Whole electrons as constraints: trifluoroethylene (C₂HF₃) as the C1–C2 bond stretches, (8e, 8o)

The model geometry is planar Cs, with these bond lengths in Å: C1–F1 1.33; C1–C2 1.32; C2–F2 1.32; C2–F3 1.32; C1–H 1.08. Angles: F1–C1–C2 122°, F2–C2–C1 127°, F3–C2–C1 122°, H–C1–C2 123°. Dihedral: F1–C1–C2–F2 0°. From there C1–C2 is set to r = 1.32, 2.6, 3.3 and 4.2 Å, the pieces moving rigidly. At each point H is the Coulomb Hamiltonian of 8 electrons in the 8 active orbitals of a ¹A′ CASSCF/6-31G solution, with 16 inner orbitals (13 a′, 3 a″) kept full. This finite model is defined by its integrals in double precision, and its lower bounds say nothing about the continuum.

The active orbitals are rotated to diagonalize their Löwdin population on one side of the bond, A (F1, C1 and H), assigned to A if that exceeds ½, and made natural within each side. At 4.2 Å, A has orbitals 1, 2, 3 and 4 of these (Cs labels):
1 (a′): σ(C1–H); H 1s 44%, C1 2p 35%
2 (a′): on C1; C1 2p 50%, C1 2s 47%
3 (a″): C1 2pπ
4 (a′): σ*(C1–H); H 1s 52%, C1 2p 28%
5 (a′): σ(C2–F3); F3 2p 70%, C2 2p 16%
6 (a′): on C2; C2 2s 58%, C2 2p 36%
7 (a″): π*(C2–F2, C2–F3); C2 2p 86%
8 (a′): σ*(C2–F3); C2 2p 47%, F3 2p 21%, non-valence 12%

E(r) is H's lowest singlet eigenvalue, in millihartree (mEh) from −374.558 hartree, and the stretching energy is E(4.2 Å) − E(1.32 Å). Do the density-matrix lower bounds share out fractions of an electron, and what does it buy to forbid that?

Energy bounds are rounded outwards (lower ones down, upper ones up). The gaps and percentages that follow come from the printed numbers.

⟨H⟩ is linear in the one- and two-electron density matrices (the moments), so its minimum under conditions that every state obeys is a lower bound, here certified in interval arithmetic. The minimizing moments are called the optimum. With annihilators a, occupations n = a†a and their total N, ⟨B†B⟩ ≥ 0 for any linear combination B of monomials aa (D), a†a† (Q) or a†a (G). For aaa (T1) or a†aa (T2), the three-electron terms cancel in ⟨B†B + BB†⟩ ≥ 0. The moments are spin-invariant, and obey the sum rules ⟨X(N − 8)⟩ = ⟨XS_z⟩ = 0 for X = 1 or a†a.

A count K, meaning a sum of occupations with integer coefficients, has integer eigenvalues, so ⟨(K − j)(K − j − 1)⟩ ≥ 0 for every whole j. This cut is linear in the moments. It says that if ⟨K⟩ has the fractional part f, then K's variance is at least f(1 − f), where G only asks for 0.

Full CI gives a numerically exact trial state Ψ, and a stretching energy of 220.571 mEh. Each lower bound below is followed by its gap to the trial energy, as a share of that. N_A counts the active electrons on A, and is listed by its mean and variance (rounded and uncertified). A ! marks a variance that no state could have.
r | E ≤ | N_A in Ψ | E ≥ by DQG | its N_A | E ≥ by DQG+T1+T2 | its N_A
1.32 Å | −0.038 | 4.021, 0.641 | −11.23 (5.1%) | 4.018, 0.619 | −0.295 (0.12%) | 4.021, 0.639
2.6 Å | 243.921 | 3.978, 0.108 | 226.67 (7.8%) | 3.967, 0.099 | 242.628 (0.59%) | 3.977, 0.106
3.3 Å | 224.525 | 4.000, 0.001 | 218.58 (2.7%) | 3.996, 0.003 | 224.503 (0.010%) | 4.000, 0.001
4.2 Å | 220.533 | 4.000, 0.000 | 215.33 (2.4%) | 3.997, 0.001 ! | 220.527 (0.0027%) | 4.000, 0.000
So at 4.2 Å, DQG shares the charge between the sides as no state or mixture of states could.

At 4.2 Å, Ψ has the leading weights |22002200⟩ 0.919, |20202200⟩ 0.031, |22002020⟩ 0.027, |22000202⟩ 0.0080 (digits are occupations), and the mean occupations 1.98, 1.93, 0.07, 0.02, 1.98, 1.94, 0.06, 0.02. The DQG optimum has 1.98, 1.91, 0.09, 0.02, 1.98, 1.92, 0.08, 0.02. A search over coefficients 0 and ±1 now adds, at first one at a time, cuts that are violated by over 0.001 (n with no arrow counts both spins). Each line describes the optimum under the cuts above it, only the first few are shown, and a sum marked ≈ was taken before rounding. From DQG, each line's cut is the best of up to six tried, except an opening one for N_A.

From DQG, where E ≥ 215.33:
K = N_A = n₁ + n₂ + n₃ + n₄ has the mean 3.9972 and the variance 0.0014, below 0.9972×0.0028 = 0.0028 (in Ψ, 4.0000 and 0.0000). Imposing ⟨(K − 3)(K − 4)⟩ ≥ 0 gains next to nothing.
K = n₂ + n₃ + n₄↑ − n₅↓ − n₇↑ − n₈ has the mean 0.958 and the variance 0.022, below 0.958×0.042 = 0.040 (in Ψ, 0.969 and 0.056). Imposing ⟨K(K − 1)⟩ ≥ 0 gives E ≥ 215.37, with 0.8% of the gap closed so far.
K = n₅ + n₇↑ + n₈ has the mean 2.0412 and the variance 0.0319, below 0.0412×0.9588 = 0.0395 (in Ψ, 2.0312 and 0.0319). Imposing ⟨(K − 2)(K − 3)⟩ ≥ 0 gives E ≥ 215.63, with 5.8% of the gap closed so far.
K = n₁ + n₃↑ + n₄ has the mean 2.0432 and the variance 0.0334, below 0.0432×0.9568 = 0.0413 (in Ψ, 2.0338 and 0.0353). Imposing ⟨(K − 2)(K − 3)⟩ ≥ 0 gives E ≥ 215.85, with 10% of the gap closed so far.
K = n₅↑ + n₇↓ + n₈↑ has the mean 1.0396 and the variance 0.0363, below 0.0396×0.9604 = 0.0380 (in Ψ, 1.0301 and 0.0292). Imposing ⟨(K − 1)(K − 2)⟩ ≥ 0 gives E ≥ 216.01, with 13% of the gap closed so far.

At 2.6 Å, the orbitals are 1 [σ(C1–H), a′], 2 [on C1, a′], 3 [C1 2pπ, a″], 4 [σ*(C1–H), a′], 5 [σ(C2–F3), a′], 6 [on C2, a′], 7 [C2 2pπ, a″] and 8 [σ*(C2–F3), a′], with the first 4 on A. Ψ has the leading weights |21102110⟩ 0.829, |20102210⟩ 0.059, |22102010⟩ 0.035, |22002200⟩ 0.027, and the mean occupations 1.98, 1.00, 0.98, 0.02, 1.98, 1.06, 0.96, 0.02. The DQG optimum has 1.97, 1.04, 0.93, 0.03, 1.97, 1.15, 0.88, 0.03.

From DQG, where E ≥ 226.67:
K = n₁↑ + n₃ + n₅↓ + n₇ has the mean 0.987 + 0.932 + 0.986 + 0.880 ≈ 3.785 and, from its terms' variances and covariances, the variance 0.013 + 0.122 + 0.014 + 0.133 + 2(−0.007 + 0.002 − 0.002 − 0.005 − 0.106 − 0.008) ≈ 0.032, below 0.785×0.215 = 0.169 (in Ψ, 3.924 and 0.129). Imposing ⟨(K − 3)(K − 4)⟩ ≥ 0 gives E ≥ 227.02, with 2.0% of the gap closed.
K = n₁↑ + n₃↑ + n₄↑ has the mean 1.4495 and the variance 0.2389, below 0.4495×0.5505 = 0.2474 (in Ψ, 1.4901 and 0.2513). Imposing ⟨(K − 1)(K − 2)⟩ ≥ 0 gives E ≥ 227.44, with 4.5% of the gap closed so far.
K = n₁↑ + n₂↑ + n₄↑ + n₅↓ − n₁↓ − n₄↓ − n₅↑ has the mean 0.5304 and the variance 0.2418, below 0.5304×0.4696 = 0.2491 (in Ψ, 0.4987 and 0.2624). Imposing ⟨K(K − 1)⟩ ≥ 0 gives E ≥ 227.51, with 4.9% of the gap closed so far.
K = n₃↑ + n₅↓ + n₈↑ − n₅↑ − n₈↓ has the mean 0.4541 and the variance 0.2402, below 0.4541×0.5459 = 0.2479 (in Ψ, 0.4902 and 0.2548). Imposing ⟨K(K − 1)⟩ ≥ 0 gives E ≥ 227.57, with 5.2% of the gap closed so far.

The lower bounds after up to 54 such cuts each (at most 12 a round), with the share of each gap that the cut for N_A alone closes, and that all of them close (– if the search found none violated by over 0.001 at the start, or there was no gap):
r | DQG and cuts | N_A alone | all cuts | DQG+T1+T2 and cuts | N_A alone | all cuts
1.32 Å | −11.18 (5.1%) | – | 0.4% | −0.295 (0.12%) | – | –
2.6 Å | 227.80 (7.3%) | – | 6.6% | 242.628 (0.59%) | – | –
3.3 Å | 219.67 (2.2%) | 0.2% (E ≥ 218.59) | 18% | 224.503 (0.010%) | – | –
4.2 Å | 216.39 (1.9%) | 0.2% (E ≥ 215.34) | 20% | 220.527 (0.0027%) | – | –

At 4.2 Å, DQG with cuts (18 s, the whole search included) is still looser than DQG+T1+T2 without (7.3 s). In this orbital space the stretching energy is at least 215.33 − (−0.038) = 215.368 mEh by DQG, and at least 220.527 − (−0.038) = 220.565 by DQG+T1+T2.